A wire network of eight cells at flux 1/3 per square

1 2 · · ·
3 4 4 5 5
6 7 7 8 ·

Equal digits mark the unit squares of one cell, and thin wires follow the cells' outlines. With f = 1/3 flux quanta per square, bound the lowest eigenvalue λ of (−i d/ds − a)², where a is the vector potential along a wire and junctions are Kirchhoff. In a superconductor, λ sets the Little–Parks shift of Tc.

Bounds are rounded outwards (lower ones down, upper ones up). Percentages come from the printed bounds.

From the picture's lower left corner, the junctions are at A(1, 3), B(0, 2), C(1, 2), D(2, 2), E(3, 2), F(0, 1), G(1, 1), H(3, 1), I(4, 1), J(1, 0), K(3, 0). A ring of length P whose flux is δ from an integer costs at least (2πδ/P)². Share out each wire's kinetic energy among rings:

cells enclosed | wires | P | flux | level | share | share×level ≥
4 | CD CG DE EH GH | 6 | 2/3 | π²/81 | 1/2 | 0.0609
5 | EH EI HI | 6 | 2/3 | π²/81 | 1/2 | 0.0609
6 | FG FJ GJ | 4 | 1/3 | π²/36 | 1/2 | 0.1370
7 | GH GJ HK JK | 6 | 2/3 | π²/81 | 1/2 | 0.0609
8 | HI HK IK | 4 | 1/3 | π²/36 | 1/2 | 0.1370
1, 2 | AB AD BC CD | 6 | 2/3 | π²/81 | 1/2 | 0.0609
1, 3 | AB AC BF CG FG | 6 | 2/3 | π²/81 | 1/2 | 0.0609
2, 3, 4, 5, 6, 7, 8 | AC AD BC BF DE EI FJ IK JK | 16 | 10/3 | π²/576 | 1/2 | 0.0085

No wire's shares may exceed 1 in all, and each wire collects share×level from every ring through it. The phase θ is for later.

wire | cells beside it | ℓ | θ = 2πf∫x dy | share used | cost per probability
AB | 1 | 2 | 0 | 1 | 0.0609 + 0.0609 = 0.1218
AC | 1, 2 | 1 | −2π/3 | 1 | 0.0609 + 0.0085 = 0.0694
AD | 2 | 2 | −4π/3 | 1 | 0.0609 + 0.0085 = 0.0694
BC | 1, 3 | 1 | 0 | 1 | 0.0609 + 0.0085 = 0.0694
BF | 3 | 1 | 0 | 1 | 0.0609 + 0.0085 = 0.0694
CD | 2, 4 | 1 | 0 | 1 | 0.0609 + 0.0609 = 0.1218
CG | 3, 4 | 1 | −2π/3 | 1 | 0.0609 + 0.0609 = 0.1218
DE | 4 | 1 | 0 | 1 | 0.0609 + 0.0085 = 0.0694
EH | 4, 5 | 1 | −2π | 1 | 0.0609 + 0.0609 = 0.1218
EI | 5 | 4 | −10π/3 | 1 | 0.0609 + 0.0085 = 0.0694
FG | 3, 6 | 1 | 0 | 1 | 0.1370 + 0.0609 = 0.1979
FJ | 6 | 2 | 0 | 1 | 0.1370 + 0.0085 = 0.1455
GH | 4, 7 | 2 | 0 | 1 | 0.0609 + 0.0609 = 0.1218
GJ | 6, 7 | 1 | −2π/3 | 1 | 0.1370 + 0.0609 = 0.1979
HI | 5, 8 | 1 | 0 | 1 | 0.0609 + 0.1370 = 0.1979
HK | 7, 8 | 1 | −2π | 1 | 0.0609 + 0.1370 = 0.1979
IK | 8 | 2 | −8π/3 | 1 | 0.1370 + 0.0085 = 0.1455
JK | 7 | 2 | 0 | 1 | 0.0609 + 0.0085 = 0.0694

The cheapest wire bounds the whole, so λ ≥ 0.0694, set by AC, AD, BC, BF, DE, EI and JK. From above, London's trial state has constant modulus. If its phase winds (0, 0, 0, 1, 1, 0, 1, 0) times around the cells, its loop currents 2πj obey Kirchhoff's equations, with lengths as resistances and winding − flux as the source:

4j₁ − j₂ − j₃ = −1/3
−j₁ + 4j₂ − j₄ = −1/3
−j₁ + 4j₃ − j₄ − j₆ = −1/3
−j₂ − j₃ + 6j₄ − j₅ − 2j₇ = 1 − 2/3
−j₄ + 6j₅ − j₈ = 1 − 2/3
−j₃ + 4j₆ − j₇ = −1/3
−2j₄ − j₆ + 6j₇ − j₈ = 1 − 2/3
−j₅ − j₇ + 4j₈ = −1/3

Thus j ≈ (−0.1454, −0.1107, −0.1377, 0.0359, 0.0514, −0.1079, 0.0394, −0.0606), and Σj×(right side) ≈ 0.2297. Times 4π², over the total length 27, this gives λ ≤ 0.3359. The windings (1, 0, 0, 1, 1, 0, 1, 0) give the next-lowest value, 0.3385.

Solving on each wire gives an exact count. The levels below k² number Σ⌊kℓ/π⌋ plus the negative pivots of the Hermitian matrix with diagonal Σ cot kℓ and off-diagonals −Σexp(iθ)/sin kℓ.

Here every kℓ is below π, so only the pivots count.

k | pivots, A to K | count
0.4522 | 3.63, 4.46, 5.88, 3.85, 2.51, 3.54, 4.75, 4.53, 1.34, 2.32, 0.00020 | 0
0.4523 | 3.63, 4.46, 5.88, 3.85, 2.51, 3.54, 4.75, 4.52, 1.34, 2.31, −0.0036 | 1

The count gives 0.204484 ≤ λ ≤ 0.204576. The rings reach 34% of that upper bound, and London's exceeds it by 64%.

The three methods at this and other fields:

flux f | rings' bound, best shares | λ | London's bound | windings
1/16 | 0.0260 | 0.0461 to 0.0462 | 0.0470 | (0, 0, 0, 0, 0, 0, 0, 0)
1/8 | 0.0712 | 0.131 to 0.132 | 0.167 | (0, 0, 0, 1, 0, 0, 0, 0)
3/16 | 0.0896 | 0.209 to 0.210 | 0.225 | (0, 0, 0, 1, 0, 0, 0, 0)
1/4 | 0.115 | 0.240 to 0.241 | 0.316 | (0, 0, 0, 1, 0, 0, 1, 0)
1/3 | 0.0728 | 0.204484 to 0.204576 | 0.336 | (0, 0, 0, 1, 1, 0, 1, 0)
3/8 | 0.0748 | 0.189 to 0.190 | 0.323 | (1, 0, 0, 1, 1, 0, 1, 0)
1/2 | 0.103 | 0.190 to 0.191 | 0.381 | (0, 1, 1, 1, 1, 0, 1, 1)